Zero-range trimers of two identical ³⁹K bosons and one ²³Na atom

Two identical ³⁹K bosons and one ²³Na atom are at rest in the continuum, with orbital angular momentum L = 0. Units are such that ħ²/2m = 23/39 and 1. The ³⁹K–²³Na and ³⁹K–³⁹K pairs have zero-range s-wave forces, which act only while the third particle's wave number q is below Λ = 1. The scattering length is a₁ = −30, −100, −1000, ∞, 5000, 100 or 10 for the first, with a₂ = ∞. Enclose the trimers' energies E = −B.

Bounds and ranges are rounded outwards (lower ends down, upper ends up), with λ and each entry of Schur's maximum rounded up. Percentage excesses and successive ratios come from the printed bounds.

Counting levels. Below the dimer threshold, the number of levels under −B equals the number of eigenvalues above 1 of the Skorniakov–Ter-Martirosian kernel K(q, q′) on 0 < q < Λ (Birman–Schwinger). With k = ħ²/2m, a pair ij and its spectator l have kinetic energy κp² + νq², where κ = kᵢ + kⱼ and ν = kₗ + kᵢkⱼ/κ, and d(q) is the pair's inverse scattering amplitude. Passing a particle k from a pair κ to a pair κ′ contributes w/(π sin φ) times the Legendre function Q₀(z) = artanh(1/z), where sin φ = k/√(κκ′) and w counts the exchanges:
³⁹K–²³Na has κ = 62/39 and ν ≈ 0.9607, so d₁(q) = √(0.6043q² + (39/62)B) − 1/a₁;
³⁹K–³⁹K has κ = 46/39 and ν = 101/78, so d₂(q) = √((101/92)q² + (39/46)B) − 1/a₂;
w = 1 and sin φ ≈ 0.6290 give K₁₁ ≈ 0.5060 Q₀[((62/39)q² + (62/39)q′² + B)/(2qq′)]/√(d₁(q) d₁(q′));
w = √2 and sin φ ≈ 0.4307 give K₁₂ ≈ 1.045 Q₀[((46/39)q² + (62/39)q′² + B)/((46/39)qq′)]/√(d₁(q) d₂(q′)).
K is symmetric, and its other blocks vanish. These decimals are rounded, and everything is calculated from the unrounded κ, ν and sin φ.

Scale invariance. At B = 1/a = 0 and without the cut-off, each block multiplies q^(is − 1/2) by 2w sinh(φs)/[s sin 2φ cosh(πs/2)], with q measured in units of √κ. At s = 0 these form the matrix [1.3912, 1.6200; 1.6200, 0], whose top eigenvalue is at most λ = 2.459. It falls to 1 at s₀ ∈ [1.02218, 1.02219], so when every a is infinite there is an Efimov tower, with energy ratios tending to exp(2π/s₀) ≈ 467.2. Since Q₀ is positive and falls as B grows, Schur's test rules out levels below −B if d(q) ≥ λq√(ν/κ) for all q < Λ. Take a₁ = −100. The worst q is Λ, so B ≤ max of κ(λΛ√(ν/κ) + 1/a)² − νΛ², that is of 4.79 and 6.54.

Sharper tests. A trace of K² or K⁴ below 1 also excludes levels. For two-sided bounds, K is interpolated at n Gauss points on each of about 6 panels (more at shallower depths). Analyticity bounds the error in the Hilbert–Schmidt norm by a δ ∝ 3⁻ⁿ, and no eigenvalue moves by more. For the lowest level:
test | B ≥ | B ≤ | its excess over the best lower bound | time
Schur's test | – | 6.54 | 14653% | <0.01 s
tr K² < 1 | – | 0.0674 | 52% | 0.06 s
tr K⁴ < 1 | – | 0.046202 | 4.2% | 0.07 s
n = 7, δ ≈ 0.056 | 0.022 | 0.081 | 83% | 0.2 s
n = 10, δ ≈ 0.0021 | 0.0438 | 0.0449 | 1.3% | 0.1 s
n = 14, δ ≈ 2.6×10⁻⁵ | 0.044323 | 0.044337 | 0.017% | 0.1 s
n = 19, δ ≈ 1.1×10⁻⁷ | 0.04432954 | 0.04432971 | 0.00038% | 0.1 s
At that level K's largest eigenvalues in size are about 1.000, −0.438, 0.201, −0.083 and 0.041; all but the 1 are slack in the traces. The leading eigenvector is 70% ³⁹K–²³Na and 30% ³⁹K–³⁹K. As the depth below threshold shrinks, the three highest eigenvalues rise (uncertified; the trace runs over all, unrounded):
depth | first | second | third | tr K²
4 | 0.0609 | 0.00038 | 3.4×10⁻⁶ | 0.004410
0.4 | 0.4451 | 0.0315 | 0.00257 | 0.2371
0.04 | 1.023 | 0.2128 | 0.0442 | 1.302
0.004 | 1.426 | 0.4941 | 0.1601 | 2.754
0.0004 | 1.642 | 0.7469 | 0.3126 | 4.051
4×10⁻⁶ | 1.754 | 0.9725 | 0.5240 | 5.408
4×10⁻⁸ | 1.760 | 0.9952 | 0.5663 | 5.680

The spectrum, with n = 19 (14 for the last column) and up to five levels. Depths are measured from the threshold.
a₁ | threshold B | depths of the levels | any other is shallower than
−30 | 0 | [0.03611, 0.03612] | 1×10⁻⁹
−100 | 0 | [0.04432, 0.04433] | 1×10⁻⁹
−1000 | 0 | [0.04773, 0.04774]; [8.291×10⁻⁵, 8.292×10⁻⁵] | 1×10⁻⁹
∞ | 0 | [0.048123, 0.048124]; [0.00010065, 0.00010066]; [2.1541×10⁻⁷, 2.1543×10⁻⁷] | 1×10⁻⁹
5000 | 6.359×10⁻⁸ | [0.04820, 0.04821]; [0.0001043, 0.0001044]; [3.622×10⁻⁷, 3.624×10⁻⁷] | 1×10⁻⁹
100 | 0.0001590 | [0.05192, 0.05193]; [0.0002249, 0.0002250] | 2×10⁻⁸
10 | 0.01590 | [0.07970, 0.07971] | 2×10⁻⁶
At a = ∞ successive ratios lie in [478.0, 478.2] and [467.2, 467.3], against the limit of about 467.2.